The transverse-field Ising model on a ring of 3 linked tetrahedra, at Γ = 1

With Pauli matrices on 12 sites, H = C − Γ Σ Xᵢ and C = Σ J ZᵢZⱼ over 21 bonds:
J = 1 on the path 1–2–…–12, 1–3, 1–4, 1–12, 2–4, 5–7, 5–8, 6–8, 9–11, 9–12, 10–12
Bound the lowest energy E₀.

Bounds are rounded outwards (lower ones down, upper ones up), and the values g(b) are rounded down before they are summed. Errors come from the printed bounds.

C is least, −9, in 28 configurations, such as {1,2,5,6,9,10} down, which frustrates 1–2, 3–4, 5–6, 7–8, 9–10, 11–12. So −9 − 12×1 = −21 ≤ E₀ ≤ −12, the energy with every X = 1. Give each site half of its bonds' energy, of size at most ½Σ|J|. Xᵢ anticommutes with that, so E₀ ≥ −6×√(1² + 1.5²) − 6×√(1² + 2²) ≥ −24.234. That ignores frustration. Sharing out only 0.25C, and bounding the rest by C's minimum, E₀ ≥ −0.75×9 − 6×√(1² + 0.375²) − 6×√(1² + 0.5²) ≥ −19.867.

No off-diagonal element is positive, so E₀ ≥ min Hψ/ψ over configurations, for any ψ > 0 (Barta). Take ψ = r^(C/2) with r = 0.725. If flipping site i raises C by 2bᵢ, then Hψ/ψ = Σ g(bᵢ) with g(b) = −b/2 − 0.725ᵇ, which is at least −2.277 at b = 4, −1.882 at 3, −1.526 at 2, −1.225 at 1, −1 at 0, −0.88 at −1, −0.903 at −2, −1.125 at −3, −1.62 at −4. The worst configuration at each value of C:
C | configurations | down spins of the worst | Hψ/ψ
−9 | 28 | {1,2,5,6,9,10} | 6g(2) + 6g(1) ≥ −16.506
−7 | 186 | {1,2,5,6,9} | g(4) + 4g(2) + 4g(1) + g(0) + 2g(−1) ≥ −16.041
−5 | 552 | {1,2,5,9} | 2g(4) + 2g(2) + 2g(1) + 2g(0) + 4g(−1) ≥ −15.576
−3 | 846 | {4,6,7,9} | 2g(4) + 2g(2) + 2g(1) + 4g(−1) + 2g(−2) ≥ −15.382
−1 | 756 | {1,2,5,8} | 4g(2) + 4g(1) + 2g(−2) + 2g(−3) ≥ −15.06
1 | 498 | {1,2,5,6} | 3g(2) + 4g(1) + g(0) + g(−2) + 2g(−3) + g(−4) ≥ −15.251
3 | 400 | {2,3,5,6} | 2g(2) + 4g(1) + 2g(0) + 2g(−3) + 2g(−4) ≥ −15.442
5 | 390 | {2,3,5} | g(4) + g(2) + 2g(1) + g(0) + 2g(−1) + g(−2) + 2g(−3) + 2g(−4) ≥ −15.406
7 | 228 | {2,5} | g(4) + g(3) + g(0) + 3g(−1) + 2g(−2) + 2g(−3) + 2g(−4) ≥ −15.095
9 | 78 | {1,4} | 2g(2) + 2g(1) + 2g(−2) + 4g(−3) + 2g(−4) ≥ −15.048
11 | 72 | {1,2} | g(2) + 2g(1) + g(0) + g(−2) + 4g(−3) + 3g(−4) ≥ −15.239
13 | 42 | {2,3} | 2g(1) + 2g(0) + 4g(−3) + 4g(−4) ≥ −15.43
15 | 12 | {2} | g(3) + g(−1) + 2g(−2) + 4g(−3) + 4g(−4) ≥ −15.548
17 | 6 | {1,2,3,4} | 4g(−2) + 6g(−3) + 2g(−4) ≥ −13.602
21 | 2 | {} | 6g(−3) + 6g(−4) ≥ −16.47
So Barta's bound is E₀ ≥ −16.506.

The eigenvector certifies −15.07350 ≤ E₀ ≤ −15.07349. It has mean X ≈ 0.83, and weight ≈ 0.13 on the 28 minima of C. Optimized Barta and Rayleigh bounds, with sizes counted after symmetry, and errors from that upper end relative to the 3.07349 that it gains below −12:
  log ψ ∝ C (1 parameter): −16.501 (46%) and −14.961 (3.7%)
  a weight per bond (4 parameters): −16.124 (34%) and −15.012 (2.0%)
  + ZᵢZⱼ at distance 2 (6 parameters): −15.729 (21%) and −15.060 (0.44%)
  + all ZᵢZⱼ (9 parameters): −15.557 (16%) and −15.0637 (0.32%)
  + any function of each bᵢ (12 parameters, 0.1 s): −15.194 (3.9%) and −15.0724 (0.035%)
Minimizing ⟨H⟩ subject only to ⟨O†O⟩ ≥ 0 needs no enumeration. It gives −15.341 (8.7%; 29 moments) with O spanned by 1 and single Paulis, −15.341 (8.7%; 66 moments) with bond ZZ too and −15.085 (0.37%; 402 moments, 1 s) with all bond strings.

The two simple lower bounds at other fields, each retuned, with wC shared out among the sites and the rest bounded by C's minimum:
Γ | w | anticommutation ≥ | r | Barta ≥ | E₀ ≤
0.25 | 0.05 | −11.74 | 0.52 | −10.19 | −9.45
3 | 0.8 | −41.59 | 0.8682 | −38.20 | −37.37
10 | 1 | −121.86 | 0.9536 | −120.78 | −120.48